17 strictly correlated electrons in a Gaussian dot

In the continuous plane, 17 electrons have a density ρ ∝ exp(−r²). Pairs at distance d repel with w = 1/√(d² + 0.25). V is the least mean repulsion of any plan, a joint distribution of the 17 positions with density ρ.

Bounds on V are rounded outwards (lower ones down, upper ones up), and percentages come from the printed numbers.

A first bound uses only ∫r²ρ = 17·1 = 17. As Σ_{i<j} d² = 17Σ|r_i|² − |Σr_i|², the mean d² of the 136 pairs is at most (1/8)·17 = 2.125, and since w is falling and convex in d², V is at least 136 times w at that d²: V ≥ 88.

Upper bounds. The mean number N(r) within r is 1, 2, … at r = 0.246, 0.354, 0.441, 0.518, 0.590, 0.660, 0.728, 0.797, 0.868, 0.942, 1.02, 1.11, 1.20, 1.32, 1.46, 1.68. Cut ρ into 1700 thin annuli of equal weight, deal them into 100 equally likely configurations, optimize each one's angles and rotate it at random. Placing electrons at N(r) = t, 1 + t, 2 + t, … for 0 < t < 1 gives V ≤ 110.989, the zigzag t, 2 − t, 2 + t, 4 − t, 4 + t, … gives 110.930, and annealing the deal gives 110.912 (9 s).

Lower bounds. Suppose w ≥ g = u(r) + u(r′) + Σ_{l≤L} K_l(r, r′) cos lθ at all radii and mutual angles θ, where each kernel K_l is positive semidefinite. Summed over all pairs and self-pairs, its term is a sum of squared multipole moments, which average at least those of ρ (zero for l > 0). So V ≥ 16∫ρu + ½∬ρρK₀ − ½Σ∫ρK_l(r, r). A semidefinite program finds g in 20 radial splines, and interval arithmetic checks it everywhere, lowering it slightly where needed. Gaps to the best plan are relative to its repulsion:
L | unknowns | V ≥ | gap | time | g at r = r′ = 0.83
0 | 210 | 82.354 | 26% | 3 s | 0.577
1 | 420 | 101.889 | 8.1% | 6 s | 0.782 + 0.296 cos θ
2 | 630 | 107.822 | 2.8% | 9 s | 0.877 + 0.416 cos θ + 0.117 cos 2θ
3 | 840 | 109.851 | 0.96% | 11 s | 0.923 + 0.477 cos θ + 0.163 cos 2θ + 0.049 cos 3θ
4 | 1050 | 110.564 | 0.31% | 12 s | 0.946 + 0.509 cos θ + 0.190 cos 2θ + 0.070 cos 3θ + 0.021 cos 4θ
6 | 1470 | 110.869 | 0.039% | 22 s | 0.964 + 0.538 cos θ + 0.213 cos 2θ + 0.088 cos 3θ + 0.036 cos 4θ + 0.013 cos 5θ + 0.004 cos 6θ
8 | 1890 | 110.880 | 0.029% | 25 s | 0.967 + 0.542 cos θ + 0.217 cos 2θ + 0.092 cos 3θ + 0.038 cos 4θ + 0.015 cos 5θ + 0.005 cos 6θ + 0.001 cos 7θ
Terms of g under 0.0005 in size are left out.

So 110.880 ≤ V ≤ 110.912. What follows is uncertified.

The bound's derivative approximates the Kantorovich potential v = δV/δρ; a trap −v would balance the repulsion. The last three columns are averages over the best plan, for an electron at r and for the count within r:
r | N(r) | ρ | v − v(2.1) | outward force | distance to nearest neighbour | count's variance
0.11 | 0.20 | 5.3 | 9.85 | 1.2 | 0.43 | 0.2
0.19 | 0.60 | 5.2 | 9.72 | 2.1 | 0.42 | 0.2
0.39 | 2.40 | 4.6 | 9.12 | 3.9 | 0.46 | 0.4
0.53 | 4.16 | 4.1 | 8.49 | 5.0 | 0.45 | 0.2
0.65 | 5.86 | 3.5 | 7.84 | 5.7 | 0.48 | 0.6
0.77 | 7.60 | 3.0 | 7.12 | 6.2 | 0.52 | 0.4
0.9 | 9.44 | 2.4 | 6.28 | 6.6 | 0.56 | 0.4
1 | 10.75 | 2.0 | 5.62 | 6.7 | 0.58 | 0.6
1.2 | 12.97 | 1.3 | 4.30 | 6.4 | 0.70 | 0.2
1.4 | 14.61 | 0.76 | 3.09 | 5.7 | 0.76 | 0.7
1.8 | 16.33 | 0.21 | 1.12 | 4.2 | 1.0 | 0.2
2.1 | 16.79 | 0.066 | 0 | 3.3 | 1.3 | 0.2

How closely the rounded series for g follow w at r = r′ = 0.83 (rounded and not yet lowered, they can slightly exceed it):
θ | w | L = 1 | L = 2 | L = 4 | L = 8
15° | 1.835 | 1.068 | 1.380 | 1.662 | 1.766
30° | 1.517 | 1.038 | 1.296 | 1.471 | 1.507
45° | 1.237 | 0.991 | 1.171 | 1.235 | 1.237
60° | 1.032 | 0.930 | 1.027 | 1.025 | 1.032
75° | 0.887 | 0.859 | 0.883 | 0.874 | 0.887
90° | 0.784 | 0.782 | 0.760 | 0.777 | 0.783
105° | 0.710 | 0.705 | 0.668 | 0.710 | 0.709
120° | 0.657 | 0.634 | 0.611 | 0.656 | 0.658
150° | 0.595 | 0.526 | 0.575 | 0.590 | 0.596
180° | 0.577 | 0.486 | 0.578 | 0.578 | 0.577

Each program's dual is a relaxed pair distribution. In any plan 17 + 2⟨Σ_{i<j} cos lθ⟩ is a mean square, but these distributions need to keep it nonnegative only for l ≤ L:
l | L = 1 | L = 2 | L = 4 | L = 8 | plan
1 | 0.1 | 0.2 | 0.1 | 0.1 | 0.1
2 | −247 | 0.5 | 1.3 | 0.9 | 0.9
3 | 64 | −235 | 0.6 | 3 | 4
4 | 264 | 78 | 5 | 0.9 | 1.2
5 | −56 | 42 | −175 | 9 | 11
6 | −205 | 228 | 102 | 10 | 12